Three proposed lower bounds for 9 electrons (5 up, 4 down) in a 3D trap

In the 3D continuum and in oscillator units, 9 electrons (5 up, 4 down) have H = Σ (pᵢ² + rᵢ²)/2 + Σ 3/rᵢⱼ, with 36 pairs. E is the lowest energy.
Test these claims.
(a) Add a neutralizing ball of radius 3.3. The field's energy is positive, so Σ 1/rᵢⱼ ≥ 0.9·9²/3.3 − Σ rᵢⱼ²/(2·3.3³), and E ≥ 3/2 + 20·√(1 − 27/3.3³) + 218.7/3.3.
(b) The oscillator shells give at least 43/2, and by convexity the classical potential energy is at least 162/27^(1/3), so E ≥ 43/2 + 162/27^(1/3).
(c) Use 1/r ≥ 3/(2·3.3) − r²/(2·3.3³) and Σ rᵢⱼ² ≤ 9Σ rᵢ², then fill the softened oscillator: E ≥ (43/2)·√(1 − 27/3.3³) + 162/3.3.

Final and intermediate bounds are rounded outwards (lower ones down, upper ones up), with their coefficients rounded in the safe direction. Gaps come from the printed bounds.

1. A determinant. Fill the unit oscillator's orbitals, labelled by Cartesian quanta: (0,0,0) (1,0,0) (0,1,0) (0,0,1) (1,1,0) for spin up; (0,0,0) (1,0,0) (0,1,0) (0,0,1) for spin down. The pair distribution follows from the form factors ⟨a|e^(ik·r)|b⟩, quoted without e^(−x/2), where x = k²/2. Each mode contributes the Laguerre polynomial Lₙ(y) on the diagonal, and the squared modulus (m!/n!)y^(n−m)[Lₘ^(n−m)(y)]² between m < n quanta, with y half the square of that component of k. The squared form factors between different orbitals average to x/3 for (0,0,0)(1,0,0), (0,0,0)(0,1,0), (0,0,0)(0,0,1); x²/15 for (0,0,0)(1,1,0), (1,0,0)(0,1,0), (1,0,0)(0,0,1), (0,1,0)(0,0,1); x/3 − 2x²/15 + x³/35 for (1,0,0)(1,1,0), (0,1,0)(1,1,0); x³/105 for (0,0,1)(1,1,0).
Averaged over directions, the square of the diagonal form factors' sum is 81 − 48x + 8.4x² − 8x³/21 + x⁴/105.
Exchange removes the sum of all squared moduli, 5 + 19x²/15 + 2x³/105 + x⁴/105 (spin up) and 4 + x² (spin down).
Halving the rest, Σ⟨e^(ik·rᵢⱼ)⟩ = (36 − 24x + 46x²/15 − x³/5)e^(−x). By Fourier transformation, xʲe^(−x) adds to ⟨rˢ⟩ the Gaussian's value times (−s/2)(1 − s/2)…(j − 1 − s/2).
In Σ⟨1/rᵢⱼ⟩ the powers of x count as 1, 1/2, 3/4, 15/8 times √(2/π), which gives (36 − 12 + 2.3 − 3/8)·√(2/π) ≤ 20.686.
No particle can lose a quantum, so the centre of mass is in its ground state, and the relative motion has the oscillator energy 8 + 12 = 20, half of it kinetic.

2. The upper bound. Stretching only the relative coordinates by t gives ⟨H⟩ ≤ 3/2 + 10/t² + 10t² + 62.058/t. At t = 1.55, E ≤ 69.73.

3. A bound that holds. 1/r is convex in r², so 1/r ≥ 3/(2d) − r²/(2d³) for any d > 0, which leaves a solvable oscillator. The sum of rᵢⱼ² is the particle number times the sum of squared distances from the centre of mass, so only the relative modes soften, to a frequency Ω. Here Ω² = 1 − 27/d³ and the constant is 162/d. Filling shells, the relative modes give at least 20Ω. At and near the optimized d:
d = 3.26: Ω = √(1 − 27/3.26³) ≥ 0.4697 and E ≥ 3/2 + 20·0.4697 + 162/3.26 ≥ 60.58
d = 4.1: Ω = √(1 − 27/4.1³) ≥ 0.7799 and E ≥ 3/2 + 20·0.7799 + 162/4.1 ≥ 56.61

4. The claims.
(a) comes to 77.74 (rounded down), and is false: the trial state lies at least 8.01 below it. The field's energy includes each electron's own, which has to be made finite by smearing and then subtracted. With balls, that takes off at least 0.9·9^(4/3)/3.3.
(b) comes to 75.5, and is false: the trial state lies at least 5.77 below it. Both numbers use the whole trap.
(c) comes to 59.81 (rounded down), and is sound. It softens the centre of mass too, which step 3 avoids.

Result: 60.58 ≤ E ≤ 69.73. Relative to the trial energy's rise above the free level, 69.73 − 43/2 = 48.23, the gaps are 19.0% (tangent) and 20.6% (claim (c)).